Local-energy lower bounds in the M = 0⁻ sector of charges −1, −1, +4 with masses 2, 1, 3 in a plane

Particles 1, 2 and 3 have charges −1, −1, +4 and masses 2, 1, 3, and move in a continuous plane, with 1/r potentials. With ħ = 1,
H = p₁²/4 + p₂²/2 + p₃²/6 − 4/r₁ − 4/r₂ + 1/r₁₂,
where r₁ and r₂ are measured from particle 3 and p₃ = −p₁ − p₂.
The M = 0⁻ sector has angular momentum 0 and odd parity under reflection. It has no s orbitals, so its continuum starts at E∞ = −64/15, the 2p energy of the pair (1, 3), whose reduced mass is 1.2. Bound the bottom E₁ of its spectrum from below without knowing any higher level, with gaps relative to the binding energy B = E∞ − E₁.

Bounds and the final range are rounded outwards (lower ends down, upper ends up). Gaps come from the printed numbers.

Barta's inequality. Every function of the sector is A times a function of r₁, r₂, r₁₂, with A = x₁y₂ − y₁x₂. Take φ = N exp(−S) with N = A, which needn't be normalizable. Writing ψ = φf gives ⟨H⟩ = ∫ |φ|² Σᵢ|∇ᵢf|²/(2mᵢ) + ⟨Hφ/φ⟩, so E₁ is at least the infimum of the local energy Hφ/φ = V + Σᵢ(ΔᵢS − |∇ᵢS|² + 2∇ᵢS·∇ᵢN/N)/(2mᵢ), as the kinetic energy annihilates N. The poles of the potential V cancel if S's slope in each distance is exactly that pair's reduced mass times its attraction, divided by ½ (in a plane) plus the order of N's zero where that pair meets, here 1.2 × 4/1.5, 0.75 × 4/1.5 and −(2/3) × 1/1.5. That gives S₀ = 3.2r₁ + 2r₂ − (4/9)r₁₂ and, with θᵢ the angle at particle i,
Hφ/φ = −956/135 + (32/45) cos θ₁ + (8/9) cos θ₂ − (32/15) cos θ₃.
This is least on a straight line, since a stationary triangle would need all three cosines' coefficients to share a strict sign. With particle 1, 2 or 3 in the middle it is −244/27, −1268/135 or −452/135, so E₁ ≥ −1268/135. Dropping the repulsion and p₃² gives −32/3, which is worse. From above, 140 Hylleraas terms give E₁ ≤ −6.0186, which sets the scale B ≈ 1.752.

Cubic corrections. Take S = S₀ + P/(ℓ² + r₁² + r₂²) with ℓ = 2, where the cubic P leaves those slopes unchanged wherever two particles meet. Hφ/φ is concave in P, so the best P solves a convex problem. Its terms were dropped one at a time, always the one least missed on a sample of triangles. The table admits them in the reverse order, and gives the best bound so far:
term added | E₁ ≥ | gap/B
r₁₂² | −1268/135 | 1.9
r₁³ | −9.13 | 1.8
r₂³ | −7.52 | 0.86
r₁(r₂² − r₁₂²) | −7.28 | 0.72
r₂(r₁² − r₁₂²) | −7.22 | 0.69
r₁₂³ | −7.17 | 0.66
[r₁r₂(r₁ + r₂ − r₁₂) + r₁₂(r₁² + r₂²)/2] | −6.811 | 0.45
r₁² | −6.783 | 0.44
r₂² | −6.747 | 0.42
r₁₂(r₁² − r₂²) | −6.716 | 0.40
With all the terms, ℓ = 0.4 gives −6.924, ℓ = 0.9 gives −6.728 and ℓ = 5 gives −7.2.

Certificates. Clearing denominators turns Hφ/φ − E into a polynomial of degree 11, and its Bernstein coefficients are checked to be nonnegative on boxes of size and shape that cover all triangles, however large. With P's coefficients rounded, which can cost a little,
P = 1.9r₁₂² − 1.3r₁³ − 1.2r₂³ proves E₁ ≥ −7.55;
P = 1.8r₁₂² − 0.96r₁³ − 0.69r₂³ − 0.15r₁(r₂² − r₁₂²) proves E₁ ≥ −7.34;
P = 0.48r₁² + 1.83r₁₂² − 1.63r₁³ − 1.14r₂³ − 0.592r₁₂³ − 0.614r₁(r₂² − r₁₂²) − 0.776r₂(r₁² − r₁₂²) + 0.934[r₁r₂(r₁ + r₂ − r₁₂) + r₁₂(r₁² + r₂²)/2] proves E₁ ≥ −6.79. On a few triangles, the local energy of S₀ compares as follows with that for the last P, whose three parts use the unrounded slopes:
r₁, r₂, r₁₂ | Hφ/φ for S₀ | S's three slopes | V | terms linear in S | quadratic term | Hφ/φ
0.7, 1.4, 1.4 | −6.66 | 3.04, 1.29, 0.504 | −7.8571 | 7.5628 | −6.2462 | −6.5405
0.7, 1.4, 2.1 | −3.35 | 3.05, 1.35, 0.556 | −8.10 | 7.16 | −5.56 | −6.50
0.7, 3.5, 2.8 | −9.04 | 3.28, 0.644, 0.607 | −6.50 | 6.67 | −5.13 | −4.96
0.7, 3.5, 4.2 | −3.35 | 3.30, 0.742, 0.400 | −6.62 | 6.35 | −5.17 | −5.44
1.4, 0.7, 0.7 | −9.39 | 2.24, 1.94, 0.158 | −7.143 | 8.018 | −5.943 | −5.068
2.8, 3.5, 0.7 | −9.04 | 2.61, 1.36, −0.107 | −1.143 | 1.636 | −5.259 | −4.766
3.5, 1.4, 2.8 | −8.09 | 1.41, 2.19, 0.462 | −3.643 | 3.895 | −4.849 | −4.597
4.2, 5.6, 7 | −5.94 | 2.44, 1.29, 0.243 | −1.52 | 0.94 | −4.07 | −4.65

What holds the cubic bound down at ℓ = 2. The dual optimum (uncertified) is a distribution over the triangles where Hφ/φ is least. Each row merges nearby triangles and shows the heaviest:
weight | r₁, r₂, r₁₂
55% | 0.81, 1.29, 1.75
17% | 0.286, 0.766, 0.480 (flat)
15% | 0.409, 0.409, ≈ 0 (flat)
6% | infinitely large, as 0.09 : 1.00 : 0.91 (flat)
4% | 0.641, ≈ 0, 0.641 (flat)
3% | infinitely large, as 1.00 : ≈ 0 : 1.00 (flat)
< 1% | all others

Higher degrees. Take S = S₀ + P/(ℓ² + r₁² + r₂²)ⁿ, with P of degree 2n + 1 and ℓ from a coarse scan:
n | coefficients | ℓ | E₁ ≥ | gap/B | seconds
1 | 10 | 2 | −6.716 | 0.40 | 0.8
2 | 40 | 1 | −6.0924 | 0.042 | 5
3 | 98 | 0.9 | −6.0295 | 0.0062 | 40
So −6.0295 ≤ E₁ ≤ −6.0186. The binding energy lies between 1.7519 and 1.7629.